Testing a trial state with one node for a cubic potential in two dimensions

(a) A particle in two dimensions has H = −∇² + V with V = r³ (ħ²/2m = 1). E₀ < E₁ < … are its levels among radial states. Here ∇²ψ = ψ″ + ψ′/r, with weight r. The state ψ = (r − 2/3)φ with φ = e^(−3r/2) has as many nodes as the eigenfunction of E₁, and mean energy C. Prove or refute the claim E₁ ≤ C.
(b) E₀ < E₁ < … are its levels with angular momentum ℓ = 2. Writing ψ = r²e^(2iθ)f(r) makes f a radial function in 6 dimensions, with ∇²f = f″ + 5f′/r and weight r⁵. The state f = (r − 4/3)φ with φ = e^(−2r) has as many nodes as the eigenfunction of E₁, and mean energy C. The rest is as in (a).
(c) E₀ < E₁ < … are its levels with angular momentum ℓ = 3. Writing ψ = r³e^(3iθ)f(r) makes f a radial function in 8 dimensions, with ∇²f = f″ + 7f′/r and weight r⁷. The state f = (r − 3/2)φ with φ = e^(−3r) has as many nodes as the eigenfunction of E₁, and mean energy C. The rest is as in (a).

Bounds are rounded outwards (lower ones down, upper ones up), and C is rounded towards E₁. Gaps and percentages come from the rounded numbers as printed.

(a) The variational principle covers the trial state only if it is orthogonal to the exact lowest state. Here ψ′/φ = 2 − 3r/2. Averaging over the normalized φ², ⟨rⁿ⁺¹⟩/⟨rⁿ⟩ = (n + 2)/3, so ⟨r⟩ = 2/3, ⟨r²⟩ = 2/3, ⟨r³⟩ = 8/9, ⟨r⁴⟩ = 40/27 and ⟨r⁵⟩ = 80/27. Then
  norm = ⟨r² − 4r/3 + 4/9⟩ = 2/3 − 8/9 + 4/9 = 2/9
  kinetic = ⟨9r²/4 − 6r + 4⟩ = 3/2 − 4 + 4 = 3/2
  potential = ⟨r⁵ − 4r⁴/3 + 4r³/9⟩ = 80/27 − 160/81 + 32/81 = 112/81
so C = (3/2 + 112/81)/(2/9) = 467/36 > 12.97.

The harmonic potential V₀ = 9r²/4 has levels eₙ = (3/2)(4n + 2). Since
  V − V₀ + 27/16 = r³ − 9r²/4 + 27/16 = (r − 3/2)²(r + 3/4) ≥ 0
min–max gives E₁ ≥ 9 − 27/16 = 117/16.

A second Ritz value is always an upper bound. Take φ = r² e^(−3r) and the orthogonal χ = (r − 1)φ. Matrix elements are taken as (g, Hh) = ∫(g′h′ + Vgh). Averaging over the normalized φ², ⟨rⁿ⁺¹⟩/⟨rⁿ⟩ = (n + 6)/6, so ⟨1/r²⟩ = 9/5, ⟨1/r⟩ = 6/5, ⟨r⟩ = 1, ⟨r²⟩ = 7/6, ⟨r³⟩ = 14/9, ⟨r⁴⟩ = 7/3 and ⟨r⁵⟩ = 35/9. Then
  (φ, Hφ) = ⟨r³ + 9 − 12/r + 4/r²⟩ = 14/9 + 9 − 72/5 + 36/5 = 151/45
  (φ, Hχ) = ⟨r⁴ − r³ + 9r − 24 + 18/r − 4/r²⟩ = 7/3 − 14/9 + 9 − 24 + 108/5 − 36/5 = 8/45
  (χ, Hχ) = ⟨r⁵ − 2r⁴ + r³ + 9r² − 36r + 48 − 24/r + 4/r²⟩ = 35/9 − 14/3 + 14/9 + 21/2 − 36 + 48 − 144/5 + 36/5 = 151/90
  ‖χ‖² = ⟨r² − 2r + 1⟩ = 7/6 − 2 + 1 = 1/6
The Ritz values solve (E − 151/45)(E − 151/15) = 128/675, so E₀ ≤ 302/45 − √((151/45)² + 128/675) < 3.33 and E₁ ≤ 302/45 + √((151/45)² + 128/675) < 10.10. That is less than C, so the claim is true here.

So 7.31 ≤ E₁ ≤ 10.10, a gap of 49% of the spacing E₁ − E₀ (5.75). Numerically (uncertified) E₁ ≈ 7.939. On the same scale the lower bound misses it by 11%, and the upper by 38%.

(b) Here f′/φ = 11/3 − 2r. Averaging over the normalized φ², ⟨rⁿ⁺¹⟩/⟨rⁿ⟩ = (n + 6)/4, so ⟨r⟩ = 3/2, ⟨r²⟩ = 21/8, ⟨r³⟩ = 21/4, ⟨r⁴⟩ = 189/16 and ⟨r⁵⟩ = 945/32. Then
  norm = ⟨r² − 8r/3 + 16/9⟩ = 21/8 − 4 + 16/9 = 29/72
  kinetic = ⟨4r² − 44r/3 + 121/9⟩ = 21/2 − 22 + 121/9 = 35/18
  potential = ⟨r⁵ − 8r⁴/3 + 16r³/9⟩ = 945/32 − 63/2 + 28/3 = 707/96
so C = (35/18 + 707/96)/(29/72) = 2681/116 > 23.11.

The harmonic potential V₀ = 25r²/9 has levels eₙ = (5/3)(4n + 6). Since
  V − V₀ + 16/5 = r³ − 25r²/9 + 16/5 = (r − 9/5)²(r + 151/720) + (49/80)(r − 71/35)² ≥ 0
min–max gives E₁ ≥ 50/3 − 16/5 = 202/15.

Take φ = r⁴ e^(−5r) and the orthogonal χ = (r − 7/5)φ. Averaging over the normalized φ², ⟨rⁿ⁺¹⟩/⟨rⁿ⟩ = (n + 14)/10, so ⟨1/r²⟩ = 25/39, ⟨1/r⟩ = 10/13, ⟨r⟩ = 7/5, ⟨r²⟩ = 21/10, ⟨r³⟩ = 84/25, ⟨r⁴⟩ = 714/125 and ⟨r⁵⟩ = 6426/625. Then
  (φ, Hφ) = ⟨r³ + 25 − 40/r + 16/r²⟩ = 84/25 + 25 − 400/13 + 400/39 = 7651/975
  (φ, Hχ) = ⟨r⁴ − 7r³/5 + 25r − 80 + 76/r − 112/(5r²)⟩ = 714/125 − 588/125 + 35 − 80 + 760/13 − 560/39 = 539/4875
  (χ, Hχ) = ⟨r⁵ − 14r⁴/5 + 49r³/25 + 25r² − 120r + 200 − 672/(5r) + 784/(25r²)⟩ = 6426/625 − 9996/625 + 4116/625 + 105/2 − 168 + 200 − 1344/13 + 784/39 = 101963/48750
  ‖χ‖² = ⟨r² − 14r/5 + 49/25⟩ = 21/10 − 98/25 + 49/25 = 7/50
The Ritz values solve (E − 7651/975)(E − 101963/6825) = 83006/950625, so E₀ ≤ 5184/455 − √((24203/6825)² + 83006/950625) < 7.84 and E₁ ≤ 5184/455 + √((24203/6825)² + 83006/950625) < 14.96. That is less than C, so the claim is true here.

So 13.46 ≤ E₁ ≤ 14.96, a gap of 22% of the spacing E₁ − E₀ (6.77). Numerically (uncertified) E₁ ≈ 14.415. On the same scale the lower bound misses it by 14%, and the upper by 8.1%.

(c) Here f′/φ = 11/2 − 3r. Averaging over the normalized φ², ⟨rⁿ⁺¹⟩/⟨rⁿ⟩ = (n + 8)/6, so ⟨r⟩ = 4/3, ⟨r²⟩ = 2, ⟨r³⟩ = 10/3, ⟨r⁴⟩ = 55/9 and ⟨r⁵⟩ = 110/9. Then
  norm = ⟨r² − 3r + 9/4⟩ = 2 − 4 + 9/4 = 1/4
  kinetic = ⟨9r² − 33r + 121/4⟩ = 18 − 44 + 121/4 = 17/4
  potential = ⟨r⁵ − 3r⁴ + 9r³/4⟩ = 110/9 − 55/3 + 15/2 = 25/18
so C = (17/4 + 25/18)/(1/4) = 203/9 > 22.55.

The harmonic potential V₀ = 25r²/9 has levels eₙ = (5/3)(4n + 8). Since
  V − V₀ + 16/5 = r³ − 25r²/9 + 16/5 = (r − 9/5)²(r + 151/720) + (49/80)(r − 71/35)² ≥ 0
min–max gives E₁ ≥ 20 − 16/5 = 84/5.

Take φ = r⁵ e^(−6r) and the orthogonal χ = (r − 3/2)φ. Averaging over the normalized φ², ⟨rⁿ⁺¹⟩/⟨rⁿ⟩ = (n + 18)/12, so ⟨1/r²⟩ = 9/17, ⟨1/r⟩ = 12/17, ⟨r⟩ = 3/2, ⟨r²⟩ = 19/8, ⟨r³⟩ = 95/24, ⟨r⁴⟩ = 665/96 and ⟨r⁵⟩ = 7315/576. Then
  (φ, Hφ) = ⟨r³ + 36 − 60/r + 25/r²⟩ = 95/24 + 36 − 720/17 + 225/17 = 4423/408
  (φ, Hχ) = ⟨r⁴ − 3r³/2 + 36r − 120 + 120/r − 75/(2r²)⟩ = 665/96 − 95/16 + 54 − 120 + 1440/17 − 675/34 = −257/1632
  (χ, Hχ) = ⟨r⁵ − 3r⁴ + 9r³/4 + 36r² − 180r + 315 − 225/r + 225/(4r²)⟩ = 7315/576 − 665/32 + 285/32 + 171/2 − 270 + 315 − 2700/17 + 2025/68 = 22331/9792
  ‖χ‖² = ⟨r² − 3r + 9/4⟩ = 19/8 − 9/2 + 9/4 = 1/8
The Ritz values solve (E − 4423/408)(E − 22331/1224) = 66049/332928, so E₀ ≤ 2225/153 − √((4531/1224)² + 66049/332928) < 10.82 and E₁ ≤ 2225/153 + √((4531/1224)² + 66049/332928) < 18.28. That is less than C, so the claim is true here.

So 16.80 ≤ E₁ ≤ 18.28, a gap of 21% of the spacing E₁ − E₀ (7.11). Numerically (uncertified) E₁ ≈ 17.804. On the same scale the lower bound misses it by 14%, and the upper by 6.7%.